Certified correlations of the spin-½ Ising chain with a field along z and a field along x

Each site n ∈ ℤ has a spin Sₙ of length ½ (ħ = 1), and

H = Σₙ [−SˣₙSˣₙ₊₁ − 0.5 Sᶻₙ − 0.25 Sˣₙ].

Bound the mean of O = Sˣₙ, averaged over n, in every ground state, and then other correlations.

Bounds are rounded outwards (lower ones down, upper ones up). Widths come from the printed bounds.

The spectrum of O runs from −0.5 to 0.5. A matrix-product state of bond dimension χ = 4 has energy at most U = −0.425572 per site. A ground state of H is a trial state for H + tΣₙO, so if that operator's energy is at least L(t), then t⟨O⟩ ≥ L(t) − U.

For t = 0.25, that operator is the sum of the translates of

K = −0.24 Sˣ₁Sˣ₂ − 0.52 Sˣ₂Sˣ₃ − 0.24 Sˣ₃Sˣ₄ − 0.04 Sᶻ₁ − 0.21 Sᶻ₂ − 0.21 Sᶻ₃ − 0.04 Sᶻ₄.

The lowest of the 16 levels of K is −0.3268. So ⟨O⟩ ≥ (−0.327 + 0.425572)/0.25 ≥ 0.394.

For t = −0.25, take

K = −0.5 Sˣ₁Sˣ₂ − 0.5 Sˣ₂Sˣ₃ − 0.02 Sᶻ₁ − 0.46 Sᶻ₂ − 0.02 Sᶻ₃ + 0.18 Sˣ₁ − 0.86 Sˣ₂ + 0.18 Sˣ₃.

The lowest of the 8 levels of K is −0.5417. So ⟨O⟩ ≤ (−0.542 + 0.425572)/(−0.25) ≤ 0.466.

Averaged over translations, any state's density matrix on S₁…S₆ has equal marginals on its first and last five spins. Minimizing the energy over all such matrices, at round values of t picked with hindsight from the optimization below, gives:

t | L(t) | ⟨O⟩
−0.005 | −0.4278482 | ≤ 0.45524
−0.002 | −0.42648246 | ≤ 0.45523
−0.001 | −0.42602741 | ≤ 0.45541
0.001 | −0.42511763 | ≥ 0.45437
0.002 | −0.42466289 | ≥ 0.45455
0.005 | −0.4232993 | ≥ 0.45454

With t optimized for each side, and shown rounded, the interval closes as follows. Each row rests on separate certificates, which are not printed. Widths are fractions of the operator's spectral range.

cluster | L(0) | best t (lower, upper) | ⟨O⟩ | width | time
S₁S₂ | −0.4293 | 0.103, −0.26 | 0.370 to 0.468 | 9.8% | 0.05 s
S₁S₂S₃ | −0.42584 | 0.0537, −0.072 | 0.443 to 0.460 | 1.7% | 0.06 s
S₁…S₄ | −0.425598 | 0.021, −0.022 | 0.4521 to 0.4569 | 0.48% | 0.08 s
S₁…S₅ | −0.425575 | 0.0074, −0.0076 | 0.4540 to 0.4557 | 0.17% | 0.1 s
S₁…S₆ | −0.425573 | 0.0030, −0.00305 | 0.45458 to 0.45520 | 0.062% | 0.8 s

Without any U, S₁…S₆ allows −0.5 to 0.5; with U = −0.42458 (χ = 1), 0.439 to 0.468.

The same method bounds other means. The last two columns, from the density matrix that gives L(0) and from the trial state, are uncertified.

operator | spectral range | proved on S₁…S₆ | width | at L(0) | trial state
SˣₙSˣₙ₊₁ | 0.5 | 0.20955 to 0.21003 | 0.096% | 0.20979 | 0.20979
Sᶻₙ | 1 | 0.2034 to 0.2048 | 0.14% | 0.2041 | 0.2041
Sˣₙ | 1 | 0.45458 to 0.45520 | 0.062% | 0.45489 | 0.45490
SᶻₙSᶻₙ₊₁ | 0.5 | 0.05202 to 0.05281 | 0.16% | 0.05242 | 0.05242
SʸₙSʸₙ₊₁ | 0.5 | −0.01310 to −0.01253 | 0.11% | −0.01282 | −0.01281
SˣₙSˣₙ₊₂ | 0.5 | 0.20698 to 0.20754 | 0.11% | 0.20726 | 0.20726
SᶻₙSᶻₙ₊₂ | 0.5 | 0.04220 to 0.04285 | 0.13% | 0.04253 | 0.04251
SʸₙSʸₙ₊₂ | 0.5 | −0.00070 to −0.00025 | 0.090% | −0.00047 | −0.00047
SˣₙSˣₙ₊₃ | 0.5 | 0.20673 to 0.20730 | 0.11% | 0.20702 | 0.20698